Is there a bond in the 9lσ state of LiH³⁺?

An electron in ℝ³ has H = −½Δ − 3/r_A − 1/r_B in atomic units, with A and B fixed R apart. In ξ = (r_A+r_B)/R and η = (r_B−r_A)/R, the level that becomes 9l in the united atom, 9lσ, has axial angular momentum m = 0, no node in ξ and 8 nodes in η. With its energy E(R), does W = E + 3/R have a well, or dip under its limit at infinite R?

Bounds are rounded outwards (lower ones down, upper ones up), with the well's depth rounded down and distances after "good to" up. The percentage comes from the printed numbers.

The levels 1sσ, 2pσ, … differ only in η nodes and never cross. At large R the first 8 go to A's n = 1 to 6 and B's n = 1 to 2, so 9lσ ends at −9/98 on A, with n = 7 and parabolic numbers n₁ = 0, n₂ = 6. There W ≈ −9/98 + 2/R − 21/R² − 1372/(3R³) (uncertified), which repels at long range through the charges 1 and 2 of the fragments.

With E = −2p²/R², 2r_Ar_B(H−E) is the sum of X = −∂(ξ²−1)∂ + p²(ξ²−1) − 4Rξ on ξ > 1 and Y = −∂(1−η²)∂ + p²(1−η²) − 2Rη on |η| < 1. X's lowest eigenvalue α and Y's ninth β grow with p and cancel at the level, so 9lσ lies above a trial energy exactly when α + β > 0 there. On Laguerre and Legendre series, X and Y are diagonal plus a sum of squares. Dropping the squares beyond a cut gives exact floors under α and β, and zeroing the coefficients beyond it gives ceilings.
An uncertified scan of the curve suggests three distances, and their energies the trial value W = −0.0735, where p² = 1.5R + 0.03675R²:
R = 30, p² ≈ 78.075: α ≥ −110 and β ≥ 118, so α + β ≥ 8.
R = 40, p² ≈ 118.80: α ≤ −145.77 and β ≤ 145.64, so α + β ≤ −0.13.
R = 50, p² ≈ 166.88: α ≥ −182.1 and β ≥ 182.5, so α + β ≥ 0.4.
So W is under −0.0735 at 40 but above it at 30 and 50, and has a minimum between. Shorter cuts at N Laguerre and L Legendre terms show how many that takes:
N | L | W(30) ≥ | W(40) ≤ | W(50) ≥ | well? | time
2 | 12 | −0.09716 | −0.05947 | −0.22524 | undecided | 10 ms
2 | 14 | −0.06661 | −0.06922 | −0.14519 | undecided | 10 ms
3 | 16 | −0.04839 | −0.07297 | −0.10074 | undecided | 10 ms
3 | 18 | −0.04801 | −0.07368 | −0.07396 | undecided | 20 ms
3 | 20 | −0.04800 | −0.07373 | −0.07306 | yes | 20 ms
4 | 23 | −0.04769 | −0.07374 | −0.07296 | yes | 20 ms

Closer triples narrow it. W(44) is at least 0.00021 under W(42) and 0.00036 under W(46). W(43.6) is at least 3.8×10⁻⁶ under W(43.4) and 2.4×10⁻⁶ under W(43.8). W(43.62) is at least 3.4×10⁻⁸ under W(43.6) and 2.8×10⁻⁸ under W(43.64). So a minimum lies within 0.02 of 43.62, where W ≤ −0.07501.

Here are more enclosures along 9lσ. The kinetic energy T, and W's slope, which the virial theorem gives as −(W+T)/R from unrounded values, are uncertified.
R | E | W + 9/98 | T | slope
26 | [−0.1370, −0.1369] | [0.0702, 0.0704] | 0.229 | −0.0080
35 | [−0.1518, −0.1517] | [0.0257, 0.0259] | 0.151 | −0.0024
44 | [−0.1432, −0.1431] | [0.0168, 0.0170] | 0.0725 | 5.8×10⁻⁵
55 | [−0.1251, −0.1250] | [0.0212, 0.0214] | 0.0462 | 0.00044
61.8 | [−0.1175, −0.1174] | [0.0228, 0.0230] | 0.0689 | 1×10⁻⁶
70 | [−0.1127, −0.1126] | [0.0219, 0.0221] | 0.0809 | −0.00016
110 | [−0.1032, −0.1031] | [0.0159, 0.0161] | 0.0890 | −0.00012

To cover the gaps between these points, note that the product RE falls as R grows, with slope −T. So a floor under E at R keeps W ≥ −0.08 inwards as far as (RE + 3)/(−0.08):
E(61.8) ≥ −0.118 gives RW ≥ −4.2924, good to 53.7.
E(53.7) ≥ −0.127 gives RW ≥ −3.8199, good to 47.8.
E(47.8) ≥ −0.1368 gives RW ≥ −3.53904, good to 44.3.
E(44.3) ≥ −0.1427 gives RW ≥ −3.32161, good to 41.6.
E(41.6) ≥ −0.1468 gives RW ≥ −3.10688, good to 38.9.
E(38.9) ≥ −0.1499 gives RW ≥ −2.83111, good to 35.4.
E(35.4) ≥ −0.152 gives RW ≥ −2.3808, good to 29.8.
E(29.8) ≥ −0.148 gives RW ≥ −1.4104, good to 18.
E(18) ≥ −0.111 gives RW ≥ 1.002, good to 0.
That is 9 steps. W ≥ −0.076 takes 21 steps (0.2 s). W ≥ −0.07515 takes 56 steps (0.6 s).

So the least W for R ≤ 61.8 is in [−0.07515, −0.07501], a gap of 2.3% of the depth 0.00608 that comes next. Leaving the well outwards costs at least 0.00608 hartree, as W(61.8) ≥ −0.06893. Its bottom is at least 0.016 above −9/98, so this well is only metastable.